The hyperfine ground state of an organic radical with 16 nuclei

A spin 1/2, S₁, has H = Σ A S₁·I (model values, MHz) with 1 × ¹³C (I = 1/2, A = 50), 3 × ²H (I = 1, A = 15), 6 × ²H (I = 1, A = −4), 3 × ²H (I = 1, A = −10) and 3 × ¹H (I = 1/2, A = −40). Bound the lowest energy E₀.

Bounds are rounded outwards (lower ones down, upper ones up), term by term in the sums for δ. Errors come from the printed bounds.

E₀ is at least the sum of the minima of H's parts, and for spins a ≤ b a dot product lies between −a(b+1) and ab. Nucleus by nucleus, E₀ ≥ −50×(1/2)×(1/2 + 1) − 3×15×(1/2)×(1 + 1) − 6×4×(1/2)×1 − 3×10×(1/2)×1 − 3×40×(1/2)×(1/2) = −139.5.

Call the groups' total spins S₂ to S₆. A star of bonds has no sign problem, so by Perron–Frobenius the ground state has each at its largest size, K = 1/2 for S₂, 3×1 = 3 for S₃, 6×1 = 6 for S₄, 3×1 = 3 for S₅ and 3×1/2 = 3/2 for S₆. Lieb–Mattis gives its total spin, S = |1/2 + 3 − 6 − 3 − 3/2 − 1/2| = 15/2. The collinear state gives E₀ ≤ −(1/2)×(50×1/2 + 15×3 + 4×6 + 10×3 + 40×3/2) = −92, and group by group E₀ ≥ −50×(1/2)×(1/2 + 1) − 15×(1/2)×(3 + 1) − 4×(1/2)×6 − 10×(1/2)×3 − 40×(1/2)×(3/2) = −124.5.

Slice the couplings into nested layers, each with one coupling to a sum of spins S(…):
  35 S₁·S₂ ≥ −35×(1/2)×(1/2 + 1) = −26.25
  15 S₁·S(2,3) ≥ −15×(1/2)×(7/2 + 1) = −33.75
  −4 S₁·S₄ ≥ −4×(1/2)×6 = −12
  −10 S₁·S₅ ≥ −10×(1/2)×3 = −15
  −40 S₁·S₆ ≥ −40×(1/2)×(3/2) = −30
So E₀ ≥ −117.

The negative couplings give at least −57, and the positive ones can be treated better. For spin 1/2 and A > 0 the ground state has every group up and the central spin down, mixed with single flip-flops. Its energy is −ΣAK/2 − δ, where the secular equation reads δ = Σ A²K/(2ΣAK + 2δ − A). Here 2ΣAK = 140 and A²K = 50²×1/2 = 1250, 15²×3 = 675. The right side falls with δ, so upper and lower bounds alternate, starting from half the largest A:
  δ ≤ 25 gives δ ≥ 1250/140 + 675/175 ≥ 8.92 + 3.85 = 12.77
  δ ≥ 12.77 gives δ ≤ 1250/115.54 + 675/150.54 ≤ 10.82 + 4.49 = 15.31
  δ ≤ 15.31 gives δ ≥ 1250/120.62 + 675/155.62 ≥ 10.363 + 4.337 = 14.7
  δ ≥ 14.7 gives δ ≤ 1250/119.4 + 675/154.4 ≤ 10.47 + 4.372 = 14.842
So E₀ ≥ −57 − (140/4 + 14.842) = −106.842.

From above, couple spins of sizes a and b to c (a ⊗ b → c), step by step. In a coupled state Sᵢ acts as gᵢS(X) (projection theorem), with g = 1 at first. Joining X to Y adds the energy G times the product S(X)·S(Y), where G = Σ A gᵢgⱼ over the bonds between them:
  Align S(1,5,6) to 5: g = 1/10 for spin 1/2, 3/10 for spin 3/2 and 3/5 for spin 3, inner bonds −10×1.5 − 40×0.75 = −45.
  S(1,5,6) with S₂, 5 ⊗ 1/2 → 9/2: product (24.75 − 30 − 0.75)/2 = −3, G = 50×(1/10) = 5, energy −15; g scales by (30 − 3)/24.75 = 12/11 and −1/11.
  S(1,2,5,6) with S₄, 9/2 ⊗ 6 → 21/2: product (120.75 − 24.75 − 42)/2 = 27, G = −4×(6/55) = −24/55, energy −648/55; g scales by (24.75 + 27)/120.75 = 3/7 and 4/7.
  S(1,2,4,5,6) with S₃, 21/2 ⊗ 3 → 15/2: product (63.75 − 120.75 − 12)/2 = −34.5, G = 15×(18/385) = 54/77, energy −1863/77.
So E₀ ≤ −45 − 15 − 648/55 − 1863/77 < −95.976, with S = 15/2.

Diagonalizing 298 states certifies −100.333 ≤ E₀ ≤ −100.332 MHz. Measured from the upper end, and relative to the 8.332 that it gains below the collinear state, the errors are 470% for nuclei, 290% for groups, 200% for layers, 78% for δ and 52% for the coupled state. At total Sᶻ = 15/2, ⟨Sᶻ⟩ ≈ 0.408 for S₁, −0.398 for S₂, −2.574 for S₃, 5.891 for S₄, 2.845 for S₅ and 1.328 for S₆.